Casimir inequalities for a spin-1 Heisenberg strip with one site, two triangles and two squares per cell

Each site n ∈ ℤ has a spin Sₙ of length 1 (ħ = 1), and

H = Σₙ [2 (Sₙ·Sₙ₊₁ + Sₙ·Sₙ₊₄) + Sₙ·Sₙ₊₂].

Bound the ground-state energy per site, e, in exact rationals by adding angular momenta.

Bounds are rounded outwards (lower ones down, upper ones up), but a fraction's decimal after ≈ is rounded to the nearest. The gap and percentages come from the printed bounds, and the one after “at most” is rounded up.

Averaged over n, let x = ⟨Sₙ·Sₙ₊₁⟩, y = ⟨Sₙ·Sₙ₊₂⟩ and z = ⟨Sₙ·Sₙ₊₄⟩, so that e = 2x + y + 2z. A block here is two groups of spins, with one coupling inside each and one between them. The pairs in a group of total length A add up to [A(A + 1) − Σs(s + 1)]/2, and groups of lengths A ≥ B have a scalar product in [−B(A + 1), AB]. A block's lowest level is a linear inequality on the means, and a linear program combines these.

Single bonds give x ≥ −2, y ≥ −2 and z ≥ −2, so e ≥ −4 − 2 − 4 = −10.

Blocks of three spins:
- With S₁ + S₃ of length 0, 1 or 2, 2 S₂·(S₁ + S₃) + S₁·S₃ is at least 0 − 2 = −2, −4 − 1 = −5 or −6 + 1 = −5, so 4x + y ≥ −5 (the last optimum had −10).
- With S₁ + S₅ of length 0, 1 or 2, S₃·(S₁ + S₅) + 2 S₁·S₅ is at least 0 − 4 = −4, −2 − 2 = −4 or −3 + 2 = −1, so y + z ≥ −2 (was −4).
- S₅·(S₁ + S₉) ≥ −1×(2 + 1), so z ≥ −3/2 (was −2).
Then e = (1/2)(4x + y) + (1/2)(y + z) + (3/2)z ≥ −5/2 − 1 − 9/4 = −23/4 = −5.75. An optimal point is x = −9/8, y = −1/2, z = −3/2.

Blocks of four spins:
- With S₂ + S₃ of length 0, 1 or 2, (S₁ + S₄)·(S₂ + S₃) + 3 S₂·S₃ is at least 0 − 6 = −6, −3 − 3 = −6 or −6 + 3 = −3, so 5x + 2y ≥ −6 (was −53/8).
- With S₁ + S₃ of length 0, 1 or 2, 2 (S₁ + S₃)·(S₂ + S₅) + 3 S₁·S₃ is at least 0 − 6 = −6, −6 − 3 = −9 or −12 + 3 = −9, so 4x + 5y + 2z ≥ −9 (was −10).
- S₅·(S₁ + S₄ + S₉) ≥ −1×(3 + 1), so x + 2z ≥ −4 (was −33/8).
Then e = (2/19)(5x + 2y) + (3/19)(4x + 5y + 2z) + (16/19)(x + 2z) ≥ −12/19 − 27/19 − 64/19 = −103/19 ≈ −5.4211. An optimal point is x = −20/19, y = −7/19, z = −28/19.

Blocks of five spins:
- With S₃ + S₅ of length 0, 1 or 2, (S₃ + S₅)·(S₁ + S₄ + S₇) + 2 S₃·S₅ is at least 0 − 4 = −4, −4 − 2 = −6 or −8 + 2 = −6, so x + 2y + z ≥ −3 (was −62/19).
- S₅·(S₁ + S₄ + S₆ + S₉) ≥ −1×(4 + 1), so x + z ≥ −5/2 (was −48/19).
Then e = (1/2)(x + 2y + z) + (3/2)(x + z) ≥ −3/2 − 15/4 = −21/4 = −5.25. An optimal point is x = −11/10, y = −1/4, z = −7/5. Such blocks of six gain nothing in x, y and z alone.

Bring in the uncoupled p = ⟨Sₙ·Sₙ₊₃⟩, q = ⟨Sₙ·Sₙ₊₅⟩ and r = ⟨Sₙ·Sₙ₊₈⟩, which must cancel in the end:
- With S₁ + S₄ + S₆ + S₉ of length 0, 1, 2, 3 or 4, 4 S₅·(S₁ + S₄ + S₆ + S₉) + S₁·S₄ + S₁·S₆ + S₁·S₉ + S₄·S₆ + S₄·S₉ + S₆·S₉ is at least −4, −11, −13, −14 or −14, so 8x + y + 8z + 2p + 2q + r ≥ −14.
- With S₁ + S₃ of length 0, 1 or 2, −2 S₆·(S₁ + S₃) + S₁·S₃ is at least 0 − 2 = −2, −2 − 1 = −3 or −4 + 1 = −3, so y − 2p − 2q ≥ −3.
- S₁·S₉ ≤ 1×1, so r ≤ 1.
Then e = (2/7)(x + 2y + z) + (3/14)(8x + y + 8z + 2p + 2q + r) + (3/14)(y − 2p − 2q) − (3/14)r ≥ −6/7 − 3 − 9/14 − 3/14 = −33/7 ≈ −4.7143. An optimal point is x = −9/14, y = −3/7, z = −3/2, p = 13/21, q = 2/3, r = 1.

Bring in the uncoupled t = ⟨Sₙ·Sₙ₊₆⟩, which must cancel in the end:
- With S₁ + S₃ + S₄ + S₆ + S₉ of length 0, 1, 2, 3, 4 or 5, 4 S₅·(S₁ + S₃ + S₄ + S₆ + S₉) + S₁·S₃ + S₁·S₄ + S₁·S₆ + S₁·S₉ + S₃·S₄ + S₃·S₆ + S₃·S₉ + S₄·S₆ + S₄·S₉ + S₆·S₉ is at least −5, −12, −14, −15, −15 or −14, so 9x + 6y + 8z + 3p + 2q + r + t ≥ −15.
- With S₁ + S₃ + S₄ + S₇ + S₉ of length 0, 1, 2, 3, 4 or 5, 3 S₅·(S₁ + S₃ + S₄ + S₇ + S₉) + S₁·S₃ + S₁·S₄ + S₁·S₇ + S₁·S₉ + S₃·S₄ + S₃·S₇ + S₃·S₉ + S₄·S₇ + S₄·S₉ + S₇·S₉ is at least −5, −10, −11, −11, −10 or −8, so 4x + 8y + 7z + 2p + q + r + 2t ≥ −11.
- With S₁ + S₃ + S₄ + S₆ of length 0, 1, 2, 3 or 4, −3 S₉·(S₁ + S₃ + S₄ + S₆) + S₁·S₃ + S₁·S₄ + S₁·S₆ + S₃·S₄ + S₃·S₆ + S₄·S₆ is at least −4, −6, −7, −7 or −6, so x + 2y − p − 2q − 3r − 3t ≥ −7.
- With S₄ + S₉ of length 0, 1 or 2, −2 S₁·(S₄ + S₉) + S₄·S₉ is at least 0 − 2 = −2, −2 − 1 = −3 or −4 + 1 = −3, so −2p + q − 2r ≥ −3.
Then e = (73/418)(8x + y + 8z + 2p + 2q + r) + (21/418)(9x + 6y + 8z + 3p + 2q + r + t) + (6/209)(4x + 8y + 7z + 2p + q + r + 2t) + (15/418)(x + 2y − p − 2q − 3r − 3t) + (93/418)(y − 2p − 2q) + (8/209)(−2p + q − 2r) − (29/418)r ≥ −511/209 − 315/418 − 6/19 − 105/418 − 279/418 − 24/209 − 29/418 = −965/209 ≈ −4.6172. An optimal point is x = −179/209, y = −49/209, z = −279/209, p = 166/209, q = 123/209, r = 1, t = 49/209.

All two-group blocks of up to six among nine consecutive spins, with 8 unknowns, stay at −965/209. The uncoupled p, q, r and t were picked with hindsight, by trying subsets of the means in this program's certificate.

From above, take products of blocks in which two groups at full length are coupled to their least total spin. The projection theorem gives the moments, and a bond between blocks has their product. Periods of 1, 2, 3, 4 and 6 sites were searched.
- Single spins, repeated every three sites: point S₁, S₃ up and S₂ down. Then x = (−2×1 + 1)/3 = −1/3, y = (1 − 2×1)/3 = −1/3 and z = (−2×1 + 1)/3 = −1/3, so e ≤ −5/3 ≈ −1.6667.
- Pairs, repeated every two sites: couple S₁ with S₂ to a singlet, so that ⟨S₁·S₂⟩ = −2. Then x = (−2 + 0)/2 = −1, y = 0 and z = 0, so e ≤ −2.
- Up to four spins, repeated every six sites: couple S₁ + S₆ (spin 2) with S₂ + S₅ (spin 2) to a singlet, so that, for example, ⟨S₁·S₂⟩ = −3/2; couple S₃ with S₄ to a singlet, so that ⟨S₃·S₄⟩ = −2. Then x = (−2×3/2 + 3×0 − 2)/6 = −5/6, y = 0 and z = (−2×3/2 + 4×0)/6 = −1/2, so e ≤ −8/3 ≈ −2.6667.

Numerically, weighted clusters of 8 spins certify e ≥ −5.011 (2 s), and a matrix-product state of bond dimension 32 certifies e ≤ −4.101 (1 s). The gap between the rational bounds −965/209 and −8/3 is 1.95, about 48% of |e| ≈ 4.101. By the numerical bounds, the rational lower bound's own error is at most 27% of that gap.

The matrix-product state has x = −0.8604, y = −0.0221, z = −1.1793, p = 0.6692, q = 0.6254, r = 0.8038 and t = 0.0126 (uncertified). Its excess over −965/209, which includes its own error, is the sum of each inequality's slack times its multiplier:

inequality | slack | multiplier | product
8x + y + 8z + 2p + 2q + r ≥ −14 | 1.0533 | 73/418 | 0.1839
9x + 6y + 8z + 3p + 2q + r + t ≥ −15 | 1.7642 | 21/418 | 0.0886
4x + 8y + 7z + 2p + q + r + 2t ≥ −11 | 1.9193 | 6/209 | 0.0551
x + 2y − p − 2q − 3r − 3t ≥ −7 | 1.7262 | 15/418 | 0.0619
y − 2p − 2q ≥ −3 | 0.3887 | 93/418 | 0.0865
−2p + q − 2r ≥ −3 | 0.6794 | 8/209 | 0.0260
r ≤ 1 | 0.1962 | 29/418 | 0.0136

These products, from the rounded means, add up to 0.5156.

With coupling J on the x and z bonds, e = Jx + y + Jz. Keep to coupled pairs. Other blocks then matter too:
- S₃·(S₁ + S₅) ≥ −1×(2 + 1), so y ≥ −3/2.
- With S₁ + S₅ of length 0, 1 or 2, 2 S₃·(S₁ + S₅) + S₁·S₅ is at least 0 − 2 = −2, −4 − 1 = −5 or −6 + 1 = −5, so 4y + z ≥ −5.
- With S₂ + S₃ of length 0, 1 or 2, 2 (S₁ + S₄)·(S₂ + S₃) + 3 S₂·S₃ is at least 0 − 6 = −6, −6 − 3 = −9 or −12 + 3 = −9, so 7x + 4y ≥ −9.
- With S₃ + S₅ of length 0, 1 or 2, (S₃ + S₅)·(S₁ + S₄ + S₇) + 4 S₃·S₅ is at least 0 − 8 = −8, −4 − 4 = −8 or −8 + 4 = −4, so x + 3y + z ≥ −4.

J | optimal x, y, z | e ≥
0 to 7/32 | −3/7, −3/2, 1 | −3/2 + (4/7)J
7/32 to 1/3 | −5/11, −16/11, 9/11 | −16/11 + (4/11)J
1/3 to 1/2 | −1/2, −1, −1/2 | −1 − J
1/2 to 4 | −1, −1/4, −3/2 | −1/4 − (5/2)J